Euler–Rayleigh sums for a finite-range well in three dimensions

(a) A particle in three dimensions has H = p² − λv, with ħ = 1, v = 1/r − r for r < 1 and v = 0 beyond. Enclose the coupling λ₁ above which it has a negative level. Also bound the next such coupling λ₂ with the same symmetry.
(b) Enclose the coupling λ₁ above which it has a negative level with angular momentum ℓ = 1. The rest is as in (a).
(c) Enclose the coupling λ₁ above which it has a negative level with angular momentum ℓ = 2. The rest is as in (a).

Bounds are rounded outwards (lower ones down, upper ones up). Gaps and percentages come from the rounded numbers as printed.

(a) The lowest state f is radial. Here ∇²f = f″ + 2f′/r, with weight r². At zero energy f ∝ 1/r outside, so f′(1) = −f(1). The regular solution of −∇²f = λvf is Σ(−λ)ᵏfₖ, with f₀ = 1, and each rⁿ in vfₖ puts rⁿ⁺²/((n + 2)(n + 3)) into fₖ₊₁. With cₖ = fₖ(1) + fₖ′(1), Σ(−λ)ᵏcₖ is entire of order ½ and equals Π(1 − λ/λⱼ). Newton's identities give sₖ = Σλⱼ⁻ᵏ, and sₖ^(−1/k) < λ₁ < sₖ₋₁/sₖ.

Order 1:
  f₁ = r/2 − r³/12
  c₁ = 1 − 1/3 = 2/3
  s₁ = c₁ = 2/3
so λ₁ ≥ 1.5.

Order 2:
  f₂ = r²/12 − 7r⁴/240 + r⁶/504
  c₂ = 1/4 − 7/48 + 1/72 = 17/144
  s₂ = c₁s₁ − 2c₂ = 4/9 − 17/72 = 5/24
so λ₁ ≥ 2.19 and λ₁ ≤ 3.2.

Order 3:
  f₃ = r³/144 − 3r⁵/800 + 157r⁷/282240 − r⁹/45360
  c₃ = 1/36 − 9/400 + 157/35280 − 1/4536 = 7547/793800
  s₃ = c₁s₂ − c₂s₁ + 3c₃ = 5/36 − 17/216 + 7547/264600 = 326/3675
so λ₁ ≥ 2.2422 and λ₁ ≤ 2.3486.

Order 4:
  f₄ = r⁴/2880 − 11r⁶/43200 + 6077r⁸/101606400 − 1469r¹⁰/279417600 + r¹²/7076160
  c₄ = 1/576 − 77/43200 + 6077/11289600 − 1469/25401600 + 1/544320 = 132899/304819200
  s₄ = c₁s₃ − c₂s₂ + c₃s₁ − 4c₄ = 652/11025 − 85/3456 + 7547/1190700 − 132899/76204800 = 6763/172800
so λ₁ ≥ 2.2482 and λ₁ ≤ 2.2666.

So 2.2482 ≤ λ₁ ≤ 2.2666, a gap of 0.82% of λ₁ itself. Numerically (uncertified) λ₁ ≈ 2.24933. On the same scale the lower bounds 1.5000, 2.1900, 2.2422 and 2.2482 miss it by 33%, 2.6%, 0.32% and 0.050%, and the upper bounds 3.2000, 2.3486 and 2.2666 by 42%, 4.4% and 0.77%.

Removing the first term from s₂, which works best, gives λ₂ ≥ (5/24 − 1/2.2666²)^(−1/2) ≥ 8.5, against about 10.9 (uncertified).

(b) Writing ψ = rYf(r), with Y a spherical harmonic, makes f a radial function in 5 dimensions, with ∇²f = f″ + 4f′/r and weight r⁴. At zero energy f ∝ 1/r³ outside, so f′(1) = −3f(1). The regular solution of −∇²f = λvf is Σ(−λ)ᵏfₖ, with f₀ = 1, and each rⁿ in vfₖ puts rⁿ⁺²/((n + 2)(n + 5)) into fₖ₊₁. With cₖ = fₖ(1) + fₖ′(1)/3, Σ(−λ)ᵏcₖ is entire of order ½ and equals Π(1 − λ/λⱼ).

Order 1:
  f₁ = r/4 − r³/18
  c₁ = 1/3 − 1/9 = 2/9
  s₁ = c₁ = 2/9
so λ₁ ≥ 4.5.

Order 2:
  f₂ = r²/40 − 11r⁴/1008 + r⁶/972
  c₂ = 1/24 − 11/432 + 1/324 = 25/1296
  s₂ = c₁s₁ − 2c₂ = 4/81 − 25/648 = 7/648
so λ₁ ≥ 9.6 and λ₁ ≤ 20.6.

Order 3:
  f₃ = r³/720 − 181r⁵/201600 + 65r⁷/381024 − r⁹/104976
  c₃ = 1/360 − 181/75600 + 325/571536 − 1/26244 = 58777/64297800
  s₃ = c₁s₂ − c₂s₁ + 3c₃ = 7/2916 − 25/5832 + 58777/21432600 = 2294/2679075
so λ₁ ≥ 10.53 and λ₁ ≤ 12.62.

So 10.53 ≤ λ₁ ≤ 12.62, a gap of 19% of λ₁ itself. Numerically (uncertified) λ₁ ≈ 10.827. On the same scale the lower bounds 4.50, 9.60 and 10.53 miss it by 58%, 11% and 2.7%, and the upper bounds 20.60 and 12.62 by 90% and 17%.

Removing the first term from s₂, which works best, gives λ₂ ≥ (7/648 − 1/12.62²)^(−1/2) ≥ 14.8, against about 26.2 (uncertified).

(c) Writing ψ = r²Yf(r), with Y a spherical harmonic, makes f a radial function in 7 dimensions, with ∇²f = f″ + 6f′/r and weight r⁶. At zero energy f ∝ 1/r⁵ outside, so f′(1) = −5f(1). The regular solution of −∇²f = λvf is Σ(−λ)ᵏfₖ, with f₀ = 1, and each rⁿ in vfₖ puts rⁿ⁺²/((n + 2)(n + 7)) into fₖ₊₁. With cₖ = fₖ(1) + fₖ′(1)/5, Σ(−λ)ᵏcₖ is entire of order ½ and equals Π(1 − λ/λⱼ).

Order 1:
  f₁ = r/6 − r³/24
  c₁ = 1/5 − 1/15 = 2/15
  s₁ = c₁ = 2/15
so λ₁ ≥ 7.5.

Order 2:
  f₂ = r²/84 − 5r⁴/864 + r⁶/1584
  c₂ = 1/60 − 1/96 + 1/720 = 11/1440
  s₂ = c₁s₁ − 2c₂ = 4/225 − 11/720 = 1/400
so λ₁ ≥ 20 and λ₁ ≤ 53.4.

Order 3:
  f₃ = r³/2016 − 107r⁵/302400 + 61r⁷/798336 − r⁹/199584
  c₃ = 1/1260 − 107/151200 + 61/332640 − 1/71280 = 91/356400
  s₃ = c₁s₂ − c₂s₁ + 3c₃ = 1/3000 − 11/10800 + 91/118800 = 1/12375
so λ₁ ≥ 23.1 and λ₁ ≤ 31.

So 23.1 ≤ λ₁ ≤ 31.0, a gap of 32% of λ₁ itself. Numerically (uncertified) λ₁ ≈ 24.60. On the same scale the lower bounds 7.5, 20.0 and 23.1 miss it by 70%, 19% and 6.1%, and the upper bounds 53.4 and 31.0 by 117% and 26%.

Removing the first term from s₃, which works best, gives λ₂ ≥ (1/12375 − 1/31³)^(−1/3) ≥ 27.6, against about 46.5 (uncertified).